Certifying the spin gap of a seven-site cluster with nine bonds in the attractive Hubbard model

The seven sites have one orbital each, and the nine bonds are 1–2–3, 4–5–6–7, 1–3, 1–4, 1–7 and 4–7. The Hamiltonian is H = −t Σ hᵢⱼ + U Σ nᵢ↑nᵢ↓, where hᵢⱼ = Σσ (c†ᵢσ cⱼσ + h.c.) hops along a bond. Here t = 1 and U = −4, so energies are in units of t.

For five electrons in this finite lattice model, E(S) is the lowest energy with total spin S. Which spin lies lowest, and by how much?

Bounds are rounded outwards (lower ones down, upper ones up). Gaps and percentages come from the rounded numbers.

The one-electron levels are −2.776, −1.589, −0.276, 0, 1, 1.641 and 2, so five free electrons leave an open shell, with one in the orbital at −0.276. Site by site, the frontier orbital is (0.23, −0.32, −0.32, 0.36, −0.49, −0.49, 0.36) at −0.276.

S | multiplets | free electrons | E(S) ≤ (numerical eigenvector)
1/2 | 490 | −9.01 | −13.761
3/2 | 224 | −7.42 | −10.283
5/2 | 21 | −3.64 | −3.641

The trial states suggest Δ = E(3/2) − E(1/2) ≈ 3.478, but a positive lower bound on Δ needs a lower bound on E(3/2) above −13.761. We minimize ⟨H⟩ over moments for which ⟨A†B⟩ is a positive semidefinite matrix, and verify the dual solution in interval arithmetic. The sector enters as ⟨A†Z⟩ = 0 for Z = Σnᵢ − 5 and the total Sᶻ − S and S⁺, which annihilate a multiplet's top state. Operators that lead to an impossible sector are set to annihilate the state. Moments are averaged over the four permutations of the sites that preserve H. Rung 0 draws A and B from 1, cᵢσ, nᵢ, nᵢ↑nᵢ↓, cᵢ↑cᵢ↓ and the spins Sᵢ, and each later rung adds a family, all together with adjoints, spin-rotated images and i ↔ j.

rung | added | moments | seconds | E(1/2) ≥ | E(3/2) ≥ | Δ ≥ | Δ ≤
0 | – | 133 and 133 | 0.1 | −17.007 | −11.417 | 2.344 | 6.724
1 | nᵢ↓cᵢ↑ on the 7 sites | 187 and 187 | 0.2 | −14.546 | −10.587 | 3.174 | 4.263
2 | c†ⱼ↓cᵢ↑cᵢ↓ on the 9 bonds | 407 and 407 | 0.4 | −14.297 | −10.458 | 3.303 | 4.014
3 | nᵢcⱼ↑ on the 9 bonds | 717 and 717 | 0.6 | −13.968 | −10.318 | 3.443 | 3.685
4 | c†c and cc on all 21 pairs (the D, Q and G conditions) | 1143 and 1143 | 3.0 | −13.856 | −10.285 | 3.476 | 3.573
5 | c†ₖ↓cᵢ↑cᵢ↓ on the 8 pairs i, k two bonds apart | 1395 and 1395 | 4.4 | −13.835 | −10.285 | 3.476 | 3.552
6 | nᵢcₖ↑ on the 8 pairs i, k two bonds apart | 1598 and 1598 | 7.3 | −13.821 | −10.285 | 3.476 | 3.538
7 | Sᶻᵢcⱼ↑ + S⁻ᵢcⱼ↓ on the 9 bonds | 2128 and 2128 | 16 | −13.800 | −10.284 | 3.477 | 3.517

Rung 0 is the first to prove Δ > 0, and the last bracket is 1.2% as wide as the expected gap. For the other spins, a certified diagonalization gives E(5/2) ≥ −3.642. So the ground state is a doublet, and these bounds put every other spin at least 3.477 higher. Here the sectors are small enough for verified Cholesky factorizations of H − E. With the numerical eigenvectors they give −13.7619 ≤ E(1/2) ≤ −13.7618 and −10.2840 ≤ E(3/2) ≤ −10.2839, so 3.4778 ≤ Δ ≤ 3.4780. The differences of each rung's two lower bounds, 3.959, 3.839, 3.650, 3.571, 3.550, 3.536 and 3.516 from rung 1 on, are only estimates. At rung 7, a rotation-invariant mixture with only ⟨S²⟩ ≥ 15/4 has 995 moments and gives E(3/2) ≥ −11.325, a loss of 1.041. Keeping Sᶻ = 3/2 but dropping the condition on S⁺ gives −10.284, with no loss at these digits.

Some uncertified moments at rung 7, beside the symmetry-averaged trial states', are:

moment | S = 1/2, optimum | S = 1/2, trial | S = 3/2, optimum | S = 3/2, trial
⟨Sᶻ₁⟩ | 0.065 | 0.064 | 0.147 | 0.147
⟨Sᶻ₂⟩ | 0.065 | 0.066 | 0.182 | 0.182
⟨Sᶻ₄⟩ | 0.081 | 0.083 | 0.222 | 0.222
⟨Sᶻ₅⟩ | 0.071 | 0.069 | 0.273 | 0.273
⟨h₁₂⟩ | 0.891 | 0.897 | 0.605 | 0.605
⟨h₁₄⟩ | 0.813 | 0.816 | 0.802 | 0.802
⟨h₂₃⟩ | 1.117 | 1.153 | 0.819 | 0.819
⟨h₄₅⟩ | 0.539 | 0.495 | 0.892 | 0.892
⟨h₄₇⟩ | 0.968 | 1.004 | 0.689 | 0.689
⟨h₅₆⟩ | 1.171 | 1.232 | 0.805 | 0.805
electrons per orbital at −1.589 | 1.732 | 1.748 | 1.089 | 1.089
electrons per orbital at −0.276 | 0.880 | 0.930 | 0.994 | 0.994
electrons per orbital at 0.000 | 0.249 | 0.187 | 0.982 | 0.982
electrons per orbital at 1.000 | 0.116 | 0.113 | 0.008 | 0.008
electrons per orbital at 1.641 | 0.071 | 0.065 | 0.040 | 0.040

For other values of U the first rungs give these lower bounds on Δ.

U | E(1/2) ≤ | E(3/2) ≤ | difference | rung 1 | rung 2 | rung 3 | rung 4 | rung 5 | rung 6 | rung 7
−8 | −20.425 | −13.880 | 6.545 | 5.997 | 6.211 | 6.473 | 6.543 | 6.543 | 6.543 | 6.544
−2 | −11.058 | −8.700 | 2.358 | 2.234 | 2.294 | 2.345 | 2.357 | 2.357 | 2.357 | 2.357
1 | −8.235 | −6.921 | 1.314 | 1.268 | 1.298 | 1.310 | 1.313 | 1.313 | 1.313 | 1.313
2 | −7.615 | −6.522 | 1.093 | 0.945 | 1.036 | 1.078 | 1.092 | 1.092 | 1.092 | 1.092
4 | −6.734 | −5.957 | 0.777 | 0.418 | 0.595 | 0.726 | 0.776 | 0.776 | 0.776 | 0.776
8 | −5.798 | −5.361 | 0.437 | −0.190 | 0.009 | 0.307 | 0.435 | 0.435 | 0.436 | 0.436
16 | −5.087 | −4.906 | 0.181 | −0.658 | −0.504 | −0.012 | 0.179 | 0.179 | 0.180 | 0.180